Testing six moments of three qubits

X, Y, Z are Pauli matrices. Does any state have these means?
  (a) ⟨X₁⟩ = −0.8, ⟨Z₂⟩ = −0.7, ⟨X₁Z₂⟩ = 0.3, ⟨Y₁Y₂⟩ = −0.6, ⟨Z₁X₂⟩ = −0.1, ⟨X₁X₂Z₃⟩ = 0
  (b) ⟨X₁⟩ = −0.1, ⟨Z₂⟩ = 0, ⟨X₁Z₂⟩ = −0.7, ⟨Y₁Y₂⟩ = −0.7, ⟨Z₁X₂⟩ = 0.5, ⟨X₁X₂Z₃⟩ = −0.5
  (c) ⟨X₁⟩ = 0.4, ⟨Z₂⟩ = 0.3, ⟨X₁Z₂⟩ = −0.7, ⟨Y₁Y₂⟩ = 0.9, ⟨Z₁X₂⟩ = −0.7, ⟨X₁X₂Z₃⟩ = 0.1
  (d) ⟨X₁⟩ = −0.8, ⟨Z₂⟩ = −0.4, ⟨X₁Z₂⟩ = 0.4, ⟨Y₁Y₂⟩ = 0.2, ⟨Z₁X₂⟩ = 0.4, ⟨X₁X₂Z₃⟩ = 0.2

(a) For A = x₁·X₂ + x₂·X₁X₂ + x₃·iY₁Z₂ + x₄·iX₁Y₂ + x₅·Z₂Z₃ with real x, every state has ⟨A†A⟩ = xᵀMx ≥ 0. Here Mᵢⱼ is the real part of ⟨Oᵢ†Oⱼ⟩, for the operators O in A:
  M₁₁ = 1; M₁₂ = ⟨X₁⟩; M₁₃ = ⟨Y₁Y₂⟩; M₁₄ = −⟨X₁Z₂⟩; M₁₅ = 0
  M₂₂ = 1; M₂₃ = 0; M₂₄ = −⟨Z₂⟩; M₂₅ = 0
  M₃₃ = 1; M₃₄ = −⟨Z₁X₂⟩; M₃₅ = 0
  M₄₄ = 1; M₄₅ = ⟨X₁X₂Z₃⟩
  M₅₅ = 1
With the given numbers, M = [[1, −0.8, −0.6, −0.3, 0], [−0.8, 1, 0, 0.7, 0], [−0.6, 0, 1, 0.1, 0], [−0.3, 0.7, 0.1, 1, 0], [0, 0, 0, 0, 1]]. No principal 2 × 2 minor is negative. Completing squares,
  10xᵀMx = 10x₅² + (1/10)(−8x₁ + 10x₂ + 7x₄)² + (1/10)(−6x₁ + 10x₃ + x₄)² + (1/125)(16x₁ + 25x₄)² − (256/125)x₁².

The squared forms are independent, so a negative coefficient makes xᵀMx negative for some x, and no state has these means. For example, A = 2X₂ + 2X₁X₂ + iY₁Z₂ − iX₁Y₂ demands 10 + 8⟨X₁⟩ + 4⟨Y₁Y₂⟩ + 4⟨X₁Z₂⟩ + 4⟨Z₂⟩ + 2⟨Z₁X₂⟩ ≥ 0, but 10 + 8·(−0.8) + 4·(−0.6) + 4·0.3 + 4·(−0.7) + 2·(−0.1) = −0.6.

(b) With the given numbers, M = [[1, −0.1, −0.7, 0.7, 0], [−0.1, 1, 0, 0, 0], [−0.7, 0, 1, −0.5, 0], [0.7, 0, −0.5, 1, −0.5], [0, 0, 0, −0.5, 1]]. Completing squares,
  10xᵀMx = (5/2)(−x₄ + 2x₅)² + (1/10)(−x₁ + 10x₂)² + (1/10)(−7x₁ + 10x₃ − 5x₄)² + (1/20)(10x₁ + 7x₄)² + (51/20)x₄².

No square has a negative coefficient, which proves nothing by itself. But the means are those of |↑↑↑⟩ + 2|↑↑↓⟩ + 3|↑↓↑⟩ − 2|↓↑↑⟩ − |↓↑↓⟩ + |↓↓↑⟩ (with Z = 1 on ↑), of squared norm 20.

(c) With the given numbers, M = [[1, 0.4, 0.9, 0.7, 0], [0.4, 1, 0, −0.3, 0], [0.9, 0, 1, 0.7, 0], [0.7, −0.3, 0.7, 1, 0.1], [0, 0, 0, 0.1, 1]]. Completing squares,
  10xᵀMx = (1/10)(x₄ + 10x₅)² + (1/10)(4x₁ + 10x₂ − 3x₄)² + (1/10)(9x₁ + 10x₃ + 7x₄)² + (1/30)(3x₁ + 19x₄)² − (119/15)x₄².

No state has these means: A = 2X₂ − X₁X₂ − iY₁Z₂ − iX₁Y₂ demands 7 − 4⟨X₁⟩ − 4⟨Y₁Y₂⟩ + 4⟨X₁Z₂⟩ − 2⟨Z₂⟩ − 2⟨Z₁X₂⟩ ≥ 0, but 7 − 4·0.4 − 4·0.9 + 4·(−0.7) − 2·0.3 − 2·(−0.7) = −0.2.

(d) With the given numbers, M = [[1, −0.8, 0.2, −0.4, 0], [−0.8, 1, 0, 0.4, 0], [0.2, 0, 1, −0.4, 0], [−0.4, 0.4, −0.4, 1, 0.2], [0, 0, 0, 0.2, 1]]. Completing squares,
  5xᵀMx = (1/5)(x₄ + 5x₅)² + (1/5)(−4x₁ + 5x₂ + 2x₄)² + (1/5)(x₁ + 5x₃ − 2x₄)² + (8/5)x₁² + (16/5)x₄².

The means pass, and are those of |↑↑↓⟩ + 3|↑↓↑⟩ + |↓↑↑⟩ − 2|↓↑↓⟩ − 2|↓↓↑⟩ + |↓↓↓⟩, of squared norm 20.